Weighted clusters for the SU(3) Heisenberg model on the ruby lattice with the diameters of its hexagons, J = (1, 1, 1)

SU(3) spins, each with three colours, sit on the infinite ruby lattice with the diameters of its hexagons. Its 2D cell has six sites (A1 to A6), and A3(0,1) is A3 shifted by (0,1) cells. Each cell's 15 bonds form three symmetry classes:
class 1, J₁ = 1: A1–A4, A1–A5, A2–A3, A2–A6, A3–A6, A4–A5 (making triangles)
class 2, J₂ = 1: A1–A2, A1–A3(0,1), A2–A4(−1,0), A3–A5(−1,0), A4–A6(0,1), A5–A6 (making hexagons)
class 3, J₃ = 1: A1–A6(−1,1), A2–A5(−1,1), A3–A4(−1,−1) (diameters, making dimers)
H = Σ J Pᵢⱼ counts each bond once. Pᵢⱼ swaps two sites' colours. Bound the ground-state energy per site, e.

Bounds are rounded outwards (lower ones down, upper ones up), and a tiny safety margin can shift even round values. Unless stated otherwise, gaps and percentages come from the printed numbers.

Let p₁, p₂, p₃ be the means of ⟨P⟩ over each class. Then e = p₁ + p₂ + 0.5 p₃. The contents of Young diagrams with at most three rows show 2p₁ + 2p₂ + p₃ ≥ −2 on a five-arm star (A1, A2, A4, A5, A3(0,1), A6(−1,1)). Multiplying by 0.5 gives e ≥ −1.0000.

Any state bounds e from above. These repeat a unit along the given cell vectors, perhaps with commuting or disjoint gates on top, so that interval arithmetic can evaluate them on the infinite lattice.
optimized unit | repeated by | e ≤
18 unentangled spins | (1,1) (1,−2) | 10⁻⁶
two 10-site and one 4-site cluster | (2,−2) (1,1) | −0.3920
three 6-site clusters joined by six 3-site gates | (1,1) (1,−2) | −0.6288

For Anderson's cluster bound, spread one cell's total couplings, 6 for p₁, 6 for p₂ and 3 for p₃, over the matching terms in a cluster, to make an operator W. Averaged over its symmetry copies, ⟨W⟩ = 6e in the ground state, so e ≥ λ/6 for its lowest eigenvalue λ. The weights can be tuned, and other terms added with weights that cancel over equivalent places, since neither changes that average. These are four of 20 clusters tried with tuned weights, each the best trade-off of bound and simplicity in its size range, except II, picked as a weaker contrast:
I, A1 with its five neighbours and two further sites: A1, A6(−1,1), A4, A5, A2, A3(0,1), A4(−1,0), A5(−1,1)
II, a square with four of its ten neighbours: A1, A2, A5(−1,1), A6(−1,1), A3, A4, A3(−1,1), A4(−1,1)
III, a square with six of its ten neighbours: A1, A2, A4(−1,0), A3(0,1), A5(−1,1), A6(−1,1), A5, A6, A3, A4
IV, a square with seven of its ten neighbours: A1, A2, A6, A5, A3, A3(1,0), A3(0,1), A4(−1,0), A4(0,−1), A1(1,−1), A5(−1,1)

The table has certified lower bounds on e, with the number of free weights in brackets. The gap is from a row's best bound to the best trial state's energy, relative to 1.4621, that state's depth below the infinite-temperature energy 5/6.
cluster | sites | bonds by class | equal weights | tuned weights | added pair terms | added three-site terms | gap | seconds
I | 8 | 3+6+3 | −1.3792 | −1.0001 (4) | −1.0001 (7) | −0.9854 (16) | 24% | 1
II | 8 | 4+2+2 | −1.5281 | none free | none free | none free | 62% | 0.1
III | 10 | 6+7+3 | −1.1957 | −0.9794 (7) | −0.9740 (15) | not run | 24% | 3
IV | 11 | 4+8+4 | −1.2872 | −0.9621 (6) | −0.9380 (16) | not run | 21% | 16
On IV, tuned weights close 49% of the gap from −1.2872 and added pair terms 3.7%.

Number the sites of IV from 1 to 11. Each row's terms share its weight evenly.
for | terms | equal weight | mean in a ground state of that W | tuned weight
p₁ | 1–4 | 1.5 | −0.879 | 0.22
p₁ | 2–3 | 1.5 | −0.881 | 3.39
p₁ | 2–5, 3–5 | 3 | −0.948 | 2.39
p₂ | 1–2, 3–4 | 1.5 | 0.065 | 2.83
p₂ | 1–7, 4–6 | 1.5 | −0.097 | 0.32
p₂ | 2–8, 3–9 | 1.5 | 0.160 | 2.56
p₂ | 6–10, 7–11 | 1.5 | −0.890 | 0.29
p₃ | 2–11, 3–10 | 1.5 | 0.160 | 2.76
p₃ | 6–9, 7–8 | 1.5 | −0.890 | 0.24
Equal weights let p₂ be −0.890 on 6–10 but 0.160 on the equivalent 2–8. Tuning gives these two terms the weights 0.15 and 1.3, and both means become −0.287 in a mixture of the tuned W's lowest states. For the Young diagrams [4,4,3], [5,3,3], [5,4,2], [6,3,2], [7,2,2], W's lowest levels are −5.7729, −5.7713, −5.7482, −5.6817, −5.5762, and no other sector goes below the least of them. With these rounded weights, interval Cholesky factorization proves W ≥ −5.7730, so e ≥ −0.9622. The table's −0.9621 comes from a separate certificate, with the weights tuned to seven decimals.

That optimum still tells apart operators that the lattice makes equivalent. Added terms equalize the sets (a), (b) and (c) in turn, each the best of up to four tried, using six of the ten further free weights.
set | added terms | mean just before its turn | weight
(a) | P on 1–8, 4–9 | 0.474 | −0.067
(a) | P on 1–11, 4–10 | −0.119 | −0.124
(a) | P on 2–7, 3–6 | 0.717 | 0.222
(a) | P on 8–11, 9–10 | −0.278 | −0.031
(b) | P on 1–5, 4–5 | 0.276 | −0.251
(b) | P on 1–6, 4–7 | −0.071 | −0.139
(b) | P on 2–9, 3–8 | 0.357 | 0.39
(c) | P on 1–3, 2–4 | 0.616 | −0.201
(c) | P on 5–8, 5–9 | 0.736 | 0.201
The nine earlier weights are now 0.365, 3.228, 2.407, 3.046, 0.281, 2.464, 0.209, 2.808, 0.192. With this rounding, W ≥ −5.6383, so e ≥ −0.9398, a gain of 0.0224. With unrounded weights, the three steps bring 65%, 24% and 11% of the gain. The table's −0.9380 comes from a separate certificate, with all 16 free weights tuned to seven decimals.

The best lower bound is the table's entry for IV with added pair terms, whose certificate isn't printed. So −0.9380 ≤ e ≤ −0.6288, which is 0.6288 to 0.9380 below the unentangled state's 0.
uncertified mean | optimum of cluster IV | best trial state | difference × coefficient in e
p₁ | −0.5689 | −0.7034 | −0.1345
p₂ | −0.2241 | 0.0428 | 0.2669
p₃ | −0.2900 | 0.0635 | 0.1768
The last column adds up to 0.3092, which is cluster IV's gap.

Retuning cluster I, without added terms, at other values of J₂ gives these bounds, beside its uncertified means:
J₂ | e ≥ | p₁ | p₂ | p₃
0.25 | −0.9537 | −0.79 | 0.11 | −0.39
0.5 | −0.9422 | −0.75 | −0.02 | −0.37
0.75 | −0.9596 | −0.70 | −0.12 | −0.35
1.25 | −1.0928 | −0.52 | −0.40 | −0.16
1.5 | −1.1946 | −0.52 | −0.42 | −0.11
2 | −1.4147 | −0.48 | −0.48 | 0.05
Used as a trial state at another J₂, the original ground state has energy e + (p₂)(J₂ − 1), which can't be below that row's bound. Since e ≤ −0.6288, J₂ = 2 gives p₂ ≥ (−1.4147 + 0.6288)/1 ≥ −0.786 and J₂ = 0.25 gives p₂ ≤ (−0.9537 + 0.6288)/(−0.75) ≤ 0.434.